14 spin-polarized electrons on Haldane's sphere at 2l = 26 with gate-screened repulsion in graphene's n = 1 level

N = 14 spin-polarized electrons share the 27 orbitals of one Landau level on a sphere, a finite shell with l = 13. That is the value 2l = 2 N − 2 of the composite-fermion liquid ν = 1/2 state. With n_m the number of pairs of angular momentum 2l − m (m odd), and Haldane's pseudopotentials V_m as coefficients,
H = 0.2166 n₁ + 0.0676 n₃ + 0.0324 n₅ + 0.0203 n₇ + 0.0147 n₉ + 0.0115 n₁₁ + 0.0096 n₁₃ + 0.0083 n₁₅ + 0.0074 n₁₇ + 0.0068 n₁₉ + 0.0064 n₂₁ + 0.0061 n₂₃ + 0.006 n₂₅.
These are the rounded values for 1/r − 1/√(r² + 4) (in units of e²/εℓ) in graphene's n = 1 level (equal parts of n = 0 and n = 1), with r the chord in magnetic lengths ℓ and radius √(25/2). There is no neutralizing background. Bound the ground-state energy E.

Bounds are rounded outwards (lower ones down, upper ones up), and the certificate's constant down. Gaps come from the printed numbers, and the shares of the excess are rounded to sum to 100%.

The 13 numbers n_m ≥ 0 sum to 91. Spread evenly over the pair states they give 4.694, the mean energy of all 2.0×10⁷ states. The occupations 011110000001111111000001110 of the L_z orbitals give E ≤ 3.970. An unrestricted determinant (0.4 s) gives E ≤ 3.878. The best vector in 381,676 occupation states (78 s) gives E ≤ 3.612. Gaps to the best upper bound are given as shares of the 1.082 gained below that mean.

Minimizing ⟨H⟩ over mean n_m, under conditions that every state obeys, bounds E from below. The rank-k density multipole has the square G_k = 14 + 2 Σ R_k(m) n_m ≥ 0, where the 6j symbol in R_k(m) = 27(−1)^m{13 13 26−m; 13 13 k} makes it a polynomial in x = (26 − m)(27 − m)/364 − 1: R₁ = x, R₂ = (1092 x² + 3 x − 364)/725. The 13 holes form h_m = n_m − (1/27) w_m ≥ 0 pairs in a channel of w_m states, so n₁ ≥ 17/9, n₃ ≥ 47/27, n₅ ≥ 43/27 and so on.
With G₁ alone, the minimum 1.544 has n₇ ≈ 36.89 and n₉ ≈ 54.11, where R₁ ≈ 0.044, −0.159 and G₁ = 0. Dually, with rounded multipliers, every V_m ≥ 0.0190 + 0.0275 R₁, and Σ R_k n_m ≥ −7, so E ≥ 91·0.0190 − 7·0.0275 ≥ 1.536.
With G₁ and G₂ alone, the minimum 2.172 has n₅ ≈ 52.95, n₇ ≈ 15.98 and n₂₅ ≈ 22.08, where R₂ ≈ −0.392, −0.499, 0.984 and G₁ = G₂ = 0. Dually, again with rounded multipliers, every V_m ≥ 0.0288 + 0.0437 R₁ + 0.0210 R₂, so E ≥ 91·0.0288 − 7·0.0647 ≥ 2.167.
With G₁, …, G₃ alone, the minimum 2.852 has n₃ ≈ 25.81, n₅ ≈ 23.57, n₁₅ ≈ 40.35 and n₁₇ ≈ 1.28, where R₃ ≈ −0.433, −0.364, 0.314, 0.068 and G₁ = G₂ = G₃ = 0.
With G₁, …, G₄ alone, the minimum 3.024 has n₃ ≈ 35.53, n₅ ≈ 3.04, n₁₁ ≈ 28.59, n₁₃ ≈ 14.74 and n₂₅ ≈ 9.10, where R₄ ≈ −0.338, 0.111, 0.010, −0.285, 0.945 and G₁ = G₂ = G₃ = G₄ = 0.
Each row gives the bound, and the multipole that its minimum violates most, both from unrounded n_m.
conditions | E ≥ | gap | worst multipole | time
G_k, k ≤ 1 | 1.544 | 191% | G₂ = −73 | <1 ms
G_k, k ≤ 2 | 2.172 | 133% | G₃ = −70 | <1 ms
G_k, k ≤ 3 | 2.852 | 70% | G₄ = −34 | 1 ms
G_k, k ≤ 4 | 3.024 | 54% | G₁₁ = −30 | 2 ms
G_k, k ≤ 5 | 3.133 | 44% | G₁₁ = −13 | 2 ms
G_k, k ≤ 6 | 3.133 | 44% | G₁₁ = −13 | 2 ms
G_k, k ≤ 8 | 3.133 | 44% | G₁₁ = −13 | 2 ms
G_k, k ≤ 10 | 3.135 | 44% | G₁₁ = −11 | 4 ms
G_k, k ≤ 12 | 3.177 | 40% | G₁₃ = −10 | 10 ms
G_k, k ≤ 16 | 3.206 | 38% | G₂₂ = −3.4 | 10 ms
G_k, k ≤ 20 | 3.206 | 38% | G₂₂ = −3.4 | 20 ms
G_k, k ≤ 26 | 3.208 | 37% | all ≥ 0 | 10 ms
all G_k, holes | 3.208 | 37% | all ≥ 0 | 30 ms
Onsager's choice, subtracting the potential's own multipole expansion, gives 3.111 (gap 46%).

A rounded certificate for the full linear program subtracts
0.0665 G₁ + 0.0611 G₂ + 0.0381 G₃ + 0.0154 G₄ + 0.0029 G₅ + 0.0017 G₁₀ + 0.0059 G₁₁ + 0.0087 G₁₂ + 0.0073 G₁₃ + 0.0035 G₁₄ + 0.0006 G₂₂ + 0.0009 h₁₉
from H, leaving the constant −2.96330 and pair energies ≥ 0.06776. So E ≥ 91·0.06776 − 2.96330 ≥ 3.202. The best trial state's excess of 0.410 over that sits, by unrounded values, in G₃ (22%), G₄ (21%), G₂ (15%), G₁₂ (8%), G₅ (8%) and G₁₃ (7%), with the other 19% in smaller terms. The unrounded certificate, which isn't printed, proves the stronger 3.208.

For cubic O, O†O + OO† has no three-body part, so it constrains the n_m too. Its positivity for O = a†a†a† (T1: 35 blocks up to 5×5, 80 ms) gives 3.424 (gap 17%). Adding O = a†a†a (T2: 39 blocks up to 13×13, 0.2 s) gives 3.522 (gap 8.3%). In all, 3.522 ≤ E ≤ 3.612, with the lower bound from the run with T2, whose own certificate isn't printed.

The mean n_m for m ≤ 19 at each optimum, and the structure factor from all the unrounded n_m (uncertified):
m | x | spread evenly | linear program | + T1, T2 | best trial
1 | 0.79 | 13.22 | 2.45 | 5.57 | 6.36
3 | 0.52 | 12.19 | 26.96 | 19.71 | 18.29
5 | 0.27 | 11.15 | 9.74 | 11.64 | 11.12
7 | 0.04 | 10.11 | 1.62 | 6.77 | 8.39
9 | −0.16 | 9.07 | 8.01 | 8.24 | 9.34
11 | −0.34 | 8.04 | 12.37 | 10.22 | 9.35
13 | −0.50 | 7.00 | 14.70 | 9.28 | 7.72
15 | −0.64 | 5.96 | 4.51 | 6.45 | 5.94
17 | −0.75 | 4.93 | 1.11 | 3.85 | 4.70
19 | −0.85 | 3.89 | 0.56 | 2.75 | 3.87
G_k/14 for k = 1, …, 12, linear program: 0, 0, 0, 0, 0, 3.20, 1.67, 0.70, 0.79, 0, 0, 0.
+ T1, T2: 0.00, 0.06, 0.14, 0.30, 0.61, 1.90, 1.13, 0.81, 0.58, 0.40, 0.27, 0.21.
Best trial: 0.01, 0.07, 0.17, 0.40, 0.77, 1.38, 1.24, 0.80, 0.56, 0.40, 0.30, 0.27.

Adding ⟨H⟩ ≤ 3.613 (just above the upper bound) and extremizing each quantity proves that every ground state has 5.54 ≤ ⟨n₁⟩ ≤ 6.76, 16.35 ≤ ⟨n₃⟩ ≤ 20.48, 9.03 ≤ ⟨G₆⟩ ≤ 31.23 and G₁ ≤ 1.48. As L(L + 1) = 182 G₁, its angular momentum is L ≤ 15, out of a possible 91.